Stretching zero-point energy of cyclopropyl thiocyanate

Consider the 5 bonds to hydrogen of cyclopropyl thiocyanate (SMILES N#CSC1CC1), with the dihedral H–C–S–C near 75°, leaving out all other motion: 1 is C–H (1.094 Å, a = 1.95 Å⁻¹); 2 is C–H (1.094 Å, a = 1.93 Å⁻¹); 3 is C–H (1.093 Å, a = 1.92 Å⁻¹); 4 is C–H (1.094 Å, a = 1.93 Å⁻¹); 5 is C–H (1.093 Å, a = 1.93 Å⁻¹). With Δrᵢ a bond's extension and aᵢ its Morse parameter, let xᵢ = aᵢΔrᵢ ∈ ℝ, pᵢ = −i∂/∂xᵢ and yᵢ = 1 − exp(−xᵢ). Wilson's kinetic matrix and B3LYP/def2-SVP force constants, rounded and without couplings under 0.4%, give symmetric matrices g and f. In cm⁻¹, H = p·gp + y·fy, with

p·gp = 68.9p₁² + 67.5(p₂² + p₄² + p₅²) + 66.8p₃² − 4.3(p₂p₃ + p₄p₅),
y·fy = 36600y₁² + 37500(y₂² + y₄²) + 38100y₃² + 37600y₅².

Bound its lowest eigenvalue E. All claims are about this model, not about experiment.

Bounds, including any figure marked "at least", are rounded outwards (lower ones down, upper ones up); within lower bounds, ε and d·η/2 are rounded up, and the bonds' energies down, while the full N is shrunk slightly. The percentages below come from the printed numbers.

Uncoupled, each bond would be a Morse oscillator with energy √(gᵢᵢfᵢᵢ) − gᵢᵢ/4, in all 1570.7737 + 1574.1153 + 1578.6307 + 1574.1153 + 1576.2352 = 7873.8702. Since |2gᵢⱼpᵢpⱼ| ≤ ε(gᵢᵢpᵢ² + gⱼⱼpⱼ²) for ε = |gᵢⱼ|/√(gᵢᵢgⱼⱼ), and likewise for f, paying for the cross terms leaves the shares (1, 0.967, 0.967, 0.968, 0.968) of the gᵢᵢ and (1, 1, 1, 1, 1) of the fᵢᵢ. So E ≥ 1570.77 + 1548.2 + 1552.63 + 1548.99 + 1551.07 = 7771.66, and with one quantum in bond 2 the next level is at least 10770.15.

Completing a square with any vector field F(x) gives p·gp ≥ div F − F·g⁻¹F. Take F = N(y − η) for a matrix N with diagonal d, so that div F = Σdᵢ(1 − yᵢ), and put η = f⁻¹d/2. What remains is a quadratic form, and

E ≥ tr N − d·η/2 whenever f − Nᵀg⁻¹N ⪰ 0.

For N = diag(1587.9, 1565.2, 1569.6, 1565.4, 1567.5) that matrix has the pivots 4.55, 1170, 4.63, 1160, 3.85, and E ≥ 7855.6 − 82.40. The choice N = √(gf) makes the matrix vanish. Its trace is half the sum of the harmonic frequencies 3132.9, 3134.7, 3176.0, 3234.5, 3237.1, which before their rounding is at least 7957.6077. It has d = (1588.00, 1590.79, 1595.13, 1590.79, 1592.91) and η = (0.0217, 0.0212, 0.0209, 0.0212, 0.0212), whose unrounded values give d·η/2 ≤ 84.5329. A rounded version that passes the test exactly is N = [1587.99, 0, 0, 0, 0; 0, 1590.78, −25.71, 0, 0; 0, −25.31, 1595.12, 0, 0; 0, 0, 0, 1590.78, −25.39; 0, 0, 0, −25.32, 1592.9], which gives 7873.037.

From above, take the product of exp(−bᵢ(1 − mᵢ)xᵢ + bᵢyᵢ), with b = (23.05, 23.57, 23.88, 23.57, 23.6) and means ⟨y⟩ = m = (0.0217, 0.0212, 0.0209, 0.0212, 0.0212). Its energy is 3894.624 (kinetic) + 3894.762 (variances) + 84.484 (m·fm). Ritz's method multiplies it by polynomials in y. Each distance below is to the best opposite bound, 7873.080646 or 7873.080647, relative to the anharmonic correction 84.5329.

method | bound | distance | time
N diagonal | ≥ 7773.20 | 118% | 20 ms
N on bonds that meet (9 entries) | ≥ 7873.0748 | 0.0069% | 20 ms
N full (25 entries) | ≥ 7873.0748 | 0.0069% | 4 ms
degree 0 (1 function) | ≤ 7873.88 | 0.95% | 30 ms
degree 2 (21 functions) | ≤ 7873.092 | 0.013% | 30 ms
degree 4 (126 functions) | ≤ 7873.080656 | 1.2×10⁻⁵% | 40 ms
degree 6 (462 functions) | ≤ 7873.080647 | 1.2×10⁻⁶% | 30 ms

Temple's inequality, with the variance 0.0007072 at degree 6 and the next level's bound 10770.15, gives E ≥ 7873.080646. That beats the full N. So 7873.080646 ≤ E ≤ 7873.080647 for cyclopropyl thiocyanate, and the uncoupled value is too high by at least 0.78.

Forcing some entries of N to zero, and maximizing its trace again, shows what the 5 kinds of pair with the largest |NᵢⱼNⱼᵢ| are worth; the loss is the fall in the lower bound. Couplings are relative to the geometric mean of the diagonal, and the correlation of the y's is the Ritz state's.

pairs | bonds | in g | in f | correlation | loss
(2,3) | C–H, C–H | −0.032 | 0 | −0.016 | 50
(4,5) | C–H, C–H | −0.032 | 0 | −0.016 | 50
(1,2) | C–H, C–H | 0 | 0 | 0.000 | <0.3
(1,3) | C–H, C–H | 0 | 0 | 0.000 | <0.3
(1,4) | C–H, C–H | 0 | 0 | 0.000 | <0.3

For other masses, recalculate the full N, and the Ritz value at degree 6 with b and m adapted to the new g. A deuteron on bond 1 makes g₁₁ = 37.12 and 7458.6077 ≤ E ≤ 7458.6135. A deuteron on bond 2 makes g₂₂ = 36.37 and 7457.4872 ≤ E ≤ 7457.4940. A deuteron on bond 3 makes g₃₃ = 35.99 and 7456.2064 ≤ E ≤ 7456.2133. A deuteron on bond 4 makes g₄₄ = 36.37 and 7457.4897 ≤ E ≤ 7457.4965. A deuteron on bond 5 makes g₅₅ = 36.37 and 7456.9257 ≤ E ≤ 7456.9325. In this model deuterium therefore prefers bond 3 (C–H), by at least 0.71 cm⁻¹.

Gaps and ratios use the printed bounds unless stated. Intermediate decimals and uncertified values are each rounded from full precision. The final lower bound is from Temple's inequality. The rounded N that is printed proves less.